Zero-point energy of AgH₂⁻ with the exact kinetic energy

In AgH₂⁻, let ρ₁ and ρ₂ be the vectors from the central Ag to the two H atoms, in units of 1.704 Å, and θ the angle between them. Put uᵢ = 1/|ρᵢ|, zᵢ = 1 − uᵢ and d = cos θ + 1. With the commonest isotopes and the centre of mass removed, in cm⁻¹,

H = −5.761(∇₁² + ∇₂²) − (0.233∇₁ + 0.233∇₂)² + V₁ + V₂ + 5.761(u₁² + u₂²)(1380d − 270d²) + W,
Vᵢ = 98600zᵢ² − 59900zᵢ³ + 200000zᵢ⁶,
W = 24000z₁z₂.

The potential was fitted to B3LYP/def2-TZVPPD gradients near equilibrium, except for the sixth powers, which were added to keep each Vᵢ above most of its quadratic term. The rounded numbers define H. Bound the lowest of its levels E₀ ≤ E₁ ≤ … with zero angular momentum and no exchange symmetry imposed. All claims are about this model, not about experiment.

Bounds, including any figure marked "at least", are rounded outwards (lower ones down, upper ones up), and the coefficients of inequalities in the safe direction. Gaps and percentages come from the printed bounds.

Three steps lead to a solvable operator below H. The term with the sum of gradients is the central Ag atom's kinetic energy, which is nonnegative and is dropped. By Sturm's theorem Vᵢ ≥ 79600zᵢ². And completing squares, 24000z₁z₂ ≥ −12000(z₁² + z₂²).

At zero angular momentum ψ depends only on the lengths ρᵢ and on c = cos θ, and on ρ₁ρ₂ψ each −∇ᵢ² acts as −∂²/∂ρᵢ² + uᵢ²L², with L² = −∂_c(1 − c²)∂_c. What is left therefore separates, since both bonds see the same angular operator L² + 1380d − 270d². Its lowest levels λ are at least 51.83 and 154.71, as found in Legendre polynomials with the potential among high degrees replaced by its minimum.

Each bond is then a Kratzer problem k(−∂²/∂ρ² + λu²) + Dz², with levels D(1 − g/n²) for g = D/k and n = v + ½ + √(g + λ + ¼), v = 0, 1, …. For Ag–H, k = 5.761 and D = 79600 − 12000 = 67600, so g ≈ 11734.1 and the lowest has n − √g ≈ 0.740124 and an energy of at least 914.37. Adding the two bonds' energies at the same λ, for quanta (v₁, v₂, angular), gives E₀ ≥ 1828.74 from (0, 0, 0), E₁ ≥ 2977.58 from (0, 0, 1), E₂ ≥ 3034.99 from (0, 1, 0) and E₃ ≥ 3034.99 from (1, 0, 0) (300 ms).

That bound on E₀ is 265 under the best upper bound below, or 13% of E₀. In the best trial state below (uncertified), the central atom's kinetic energy accounts for 12 of it, the lowered stretching curves for 138 and the cross terms for 92; the other 23 is gained by relaxing the state.

Now take ρ₁^130.9 exp(−130ρ₁) ρ₂^130.9 exp(−130ρ₂) (1 − cos θ)^52 times a polynomial in ρ₁, ρ₂ and cos θ. All integrals are rational multiples of its norm (3.4 s). The Ritz energy ε is an upper bound, and with E₁ ≥ 2977.58 and the variance σ², Temple's lower bound is ε − σ²/(2977.58 − ε), provided that the denominator is positive.

degree | functions | ε | σ² | Temple's bound | gap/E₀
0 | 1 | 2099 | 13170 | 2083 | 0.76%
2 | 10 | 2094.1 | 2521 | 2091.2 | 0.14%
4 | 35 | 2093.571 | 38.80 | 2093.526 | 0.0021%
6 | 84 | 2093.56582 | 0.5786 | 2093.56516 | 3.2×10⁻⁵%
8 | 165 | 2093.56577 | 0.01186 | 2093.56575 | 9.6×10⁻⁷%

So 2093.56575 ≤ E₀ ≤ 2093.56577 for AgH₂⁻. The harmonic frequencies of this H are 1596.5, 1425.9, 611.0 and 611.0, and half their sum, 2122.2, is too high by at least 28. The best state has ⟨zᵢ⟩ = 0.0126 and ⟨d⟩ = 0.019, uncertified.

Gaps and ratios use the printed bounds unless stated. Intermediate decimals and uncertified values are each rounded from full precision. The final lower bound is the row of degree 8.